Weighted cluster bounds for the Hubbard model on a chain with four-rings and four sites per cell at n = 1

Spin-½ electrons move on an infinite one-dimensional lattice with sites A, B, C and D in each cell. Each cell's bonds, with the far end's cell offset in brackets, are of five types:
  α: A–B
  β: A–D, B–C(1)
  γ: B–C, A–D(1)
  δ: C–D
  ζ: D–C(1)
Coordination numbers are 3 for A and B, and 4 for C and D.

  H = −Σ_bonds t T_ij + Σ_sites (U/2) q_i²,

with T_ij = Σ_σ (c†_iσ c_jσ + h.c.) and q_i = n_i − 1. Here t = 1 and U = 8. There is n = 1 electron per site, and e is the ground-state energy per site. How well do clusters of 2 to 8 sites, and stars, bound e from below?

Bounds are rounded outwards (lower ones down, upper ones up), and levels are rounded down unless marked “about”. Unless stated otherwise, gaps and percentages come from the printed numbers.

Single bonds. Sharing each site's terms equally among its bonds writes H as a sum of two-site operators h.
  α, 1 per cell (1 = A, 2 = B): h = −T_12 + (4/3)(q_1² + q_2²). With N = 0 to 4 electrons the lowest levels are 8/3, 1/3, 4/3 − (2/3)√13 ≥ −1.0704, 1/3 and 8/3.
  β, 2 per cell (1 = A, 2 = D): h = −T_12 + (4/3) q_1² + q_2². The levels are 7/3, 7/6 − (1/6)√37 ≥ 0.1528, 7/6 − (1/6)√193 ≥ −1.1488, 7/6 − (1/6)√37 ≥ 0.1528 and 7/3.
  γ, 2 per cell (1 = B, 2 = C): the same h as β.
  δ, 1 per cell (1 = C, 2 = D): h = −T_12 + (q_1² + q_2²). The levels are 2, 0, 1 − √5 ≥ −1.2361, 0 and 2.
  ζ, 1 per cell (1 = D, 2 = C): the same h as δ.
The minima add, so e ≥ [−1.0704 + 2 × (−1.1488) + 2 × (−1.1488) − 1.2361 − 1.2361]/4 ≥ −2.0345.

Stars. Give each site its own terms and half of each of its bonds. Its neighbours then enter through a single orbital 2, with hopping ½√(Σt²).
  A and B: Σt² = 3 × 1², so h = −√0.75 T_12 + 4 q_1², with lowest levels 4, 2 − 0.5√19 ≥ −0.1795, 2 − √7 ≥ −0.6458, 2 − 0.5√19 ≥ −0.1795 and 4 for N = 0 to 4.
  C and D: Σt² = 4 × 1², so h = −T_12 + 4 q_1², with lowest levels 4, 2 − √5 ≥ −0.2361, 2 − 2√2 ≥ −0.8285, 2 − √5 ≥ −0.2361 and 4 for N = 0 to 4.
So e ≥ [2 × (−0.6458) + 2 × (−0.8285)]/4 ≥ −0.7372.

Upper bounds come from trial states. Uncorrelated sites, filled at random so as to minimize just the on-site terms, have energy 0. A Hartree–Fock state (local spins up to 0.46, hardly any net spin) gives e ≤ −0.4048. Matrix-product states of bond dimension 16, 40 and 100 give e ≤ −0.4554, −0.4629 and −0.4648. A gap is the distance from a lower bound to −0.4648, relative to the energy 0.4648 gained over the uncorrelated sites.

Anderson's clusters. Averaging a ground state over the lattice's symmetries keeps its energy and gives equivalent terms equal means. The equivalent sites are A ~ B and C ~ D. So if a cluster operator h has the same total coefficient, for each type of term, as one cell of H, then 4e = ⟨h⟩, which is at least the lowest level λ of h over all sectors of particle number and Sᶻ. Particle–hole symmetry makes a chemical potential unnecessary. A cluster's means refer to the lowest state of h, or to a mixture if there are several. Several clusters (I, II, …) may share h, and then their λ add. In equal sharing, each of them counts once for every symmetric copy that it has per cell. The table gives the lower bound on e when each total is shared equally, and when the shares are optimized. Sites are named by position, so B1 is site B of cell 1.
row | sites | shape | bonds | largest sector | equal weights | optimized | gap | seconds
(a) | A0 B0 D0; A0 C1 D1; A0 D0 C1 | path; path; path | 1α 1β; 1γ 1δ; 1β 1ζ | 9 | −1.3812 | −1.1982 | 158% | <0.1
(b) | A0 B0 C0 D0; A0 B0 D0 C1 | 4-ring; 4-ring | 1α 1β 1γ 1δ; 1α 2β 1ζ | 36 | −1.0775 | −0.9458 | 103% | 0.1
(c) | A0 B0 C0 D0; A0 A1 D1 C2 | 4-ring; star | 1α 1β 1γ 1δ; 1β 1γ 1ζ | 36 | −0.9325 | −0.8632 | 86% | 0.1
(d) | A0 B0 C0 D0 C1 | three 4-rings | 1α 2β 1γ 1δ 1ζ | 100 | −0.7721 | −0.6593 | 42% | 0.1
(e) | A0 B0 C0 D0 C1 D1 | five 4-rings | 1α 2β 2γ 2δ 1ζ | 400 | −0.6437 | −0.6351 | 37% | 0.2
(f) | A0 B0 D0 A1 B1 C1 D1 | four 4-rings | 2α 3β 2γ 1δ 1ζ | 1225 | −0.6557 | −0.5613 | 21% | 2
(g) | A0 B0 C0 D0 B1 C1 D1 | five 4-rings, one dangling site | 1α 2β 3γ 2δ 1ζ | 1225 | −0.6367 | −0.5399 | 16% | 2
(h) | A0 B0 D0 A1 B1 C1 D1 C2 | six 4-rings | 2α 4β 2γ 1δ 2ζ | 4900 | −0.6512 | −0.5294 | 14% | 9
With equal weights (f) and (h) each lose to some smaller cluster. Optimized, (e) with 6 sites beats every equal-weight row.

Number the sites as listed, from 1. Row (a) has bonds α 12, β 13 in I, γ 13, δ 23 in II and β 12, ζ 23 in III. Its optimized weights round to
  h on I = −T_12 − 0.87 T_13 + 3.84 q_1² + 0.78 q_2² − 0.16 q_3².
  h on II = −2 T_13 − T_23 + 2.48 q_1² − 0.06 q_2² + 4.41 q_3².
  h on III = −1.13 T_12 − T_23 + 0.9 q_1² + 3.92 q_2² − 0.11 q_3².
With 0, 1, 2, … electrons the lowest levels are about 4.46, 0.17, −1.201, −1.199, −1.201, 0.17, 4.46 on I; 6.83, 1.04, −2.151, −2.154, −2.151, 1.04, 6.83 on II; 4.71, 0.22, −1.38, −1.440, −1.38, 0.22, 4.71 on III. The proved minima give e ≥ [−1.2013 − 2.1537 − 1.4405]/4 ≥ −1.1989. A separate certificate, not shown, has less rounded coefficients, and its own minima over all particle numbers give −1.1982.

Row (d) has bonds α 12, β 14 25, γ 23, δ 34, ζ 45. Its optimized weights round to
  h = −T_12 − 0.6 T_14 − 1.4 T_25 − 2 T_23 − T_34 − T_45 − 0.07 q_1² + 8.07 q_2² + 2.78 q_3² + 3.65 q_4² + 1.57 q_5².
The levels are about 16.00, 6.87, 1.73, −1.02, −2.639, −2.637, −2.639, −1.02, 1.73, 6.87, 16.00. The proved minimum gives e ≥ −2.6394/4 ≥ −0.6599. A separate certificate with less rounded coefficients gives −0.6593.

Row (e) has bonds α 12, β 14 25, γ 16 23, δ 34 56, ζ 45. Its optimized weights round to
  h = −T_12 − 2(T_14 + T_25)/2 − 2(T_16 + T_23)/2 − (T_34 + T_56)/2 − T_45 + 8(q_1² + q_2²)/2 + 2.69(q_3² + q_6²)/2 + 5.31(q_4² + q_5²)/2.
The levels are about 16.00, 10.19, 5.29, 2.50, 0.28, −1.22, −2.540, −1.22, 0.28, 2.50, 5.29, 10.19, 16.00. The proved minimum gives e ≥ −2.5402/4 ≥ −0.6351.

Row (g) has bonds α 12, β 14 26, γ 17 23 56, δ 34 67, ζ 46. In its certificate, h is the sum over rows of the coefficient times the average of the operators.
operators | equal share | mean at equal shares (uncertified) | optimized coefficient, rounded
T_ij on β bonds, total −2:
  T_14 | 1/2 | 0.72 | −0.72
  T_26 | 1/2 | 0.62 | −1.28
T_ij on γ bonds, total −2:
  T_17 | 1/3 | 0.54 | −0.71
  T_23 | 1/3 | 0.59 | −0.58
  T_56 | 1/3 | 0.66 | −0.71
T_ij on δ bonds, total −1:
  T_34 | 1/2 | 0.33 | −0.21
  T_67 | 1/2 | 0.30 | −0.79
q_i² on A and B, total 8:
  q_1² | 1/3 | 0.13 | 4.04
  q_2² | 1/3 | 0.13 | 3.92
  q_5² | 1/3 | 0.05 | 0.04
q_i² on C and D, total 8:
  q_3² | 1/4 | 0.06 | 0.25
  q_4² | 1/4 | 0.14 | 0.84
  q_6² | 1/4 | 0.17 | 6.29
  q_7² | 1/4 | 0.05 | 0.62
The terms that leave no choice add −T_12 − T_46.
The levels are about 16.00, 8.76, 3.45, 0.19, −1.08, −1.68, −2.04, −2.160, −2.04, −1.68, −1.08, 0.19, 3.45, 8.76, 16.00. The proved minimum gives e ≥ −2.1596/4 = −0.5399. Equal weights let ⟨T_56⟩ exceed ⟨T_17⟩ by 0.12, and the optimum brings both to about 0.71.

Reweighting (g) gains 0.0968, or 56% of its gap at equal weights. By the unrounded bounds of separate runs, reweighting only q_i² gives 87% of that gain and only T_ij gives 1%.

The gap 0.0751 of (g) splits among the terms of H by the difference of their uncertified means:
term | coefficient per site | mean in the bound | in the best trial state | part of the gap
T_ij on α bonds | −0.25 | 0.4602 | 0.5033 | −0.0108
T_ij on β bonds | −0.5 | 0.4950 | 0.4661 | 0.0145
T_ij on γ bonds | −0.5 | 0.7084 | 0.5223 | 0.0931
T_ij on δ bonds | −0.25 | 0.4527 | 0.3995 | 0.0133
T_ij on ζ bonds | −0.25 | 0.5944 | 0.4373 | 0.0393
q_i² on A and B | 2 | 0.1011 | 0.0839 | −0.0344
q_i² on C and D | 2 | 0.1183 | 0.0983 | −0.0400
These approximate parts add up to 0.0750.

Result: −0.5294 ≤ e ≤ −0.4648, a gap of 14%. The lower bound comes from row (h), by a separate certificate that is not shown. The best mean-field energy found, −0.4048, is too high by 0.0600 to 0.1246.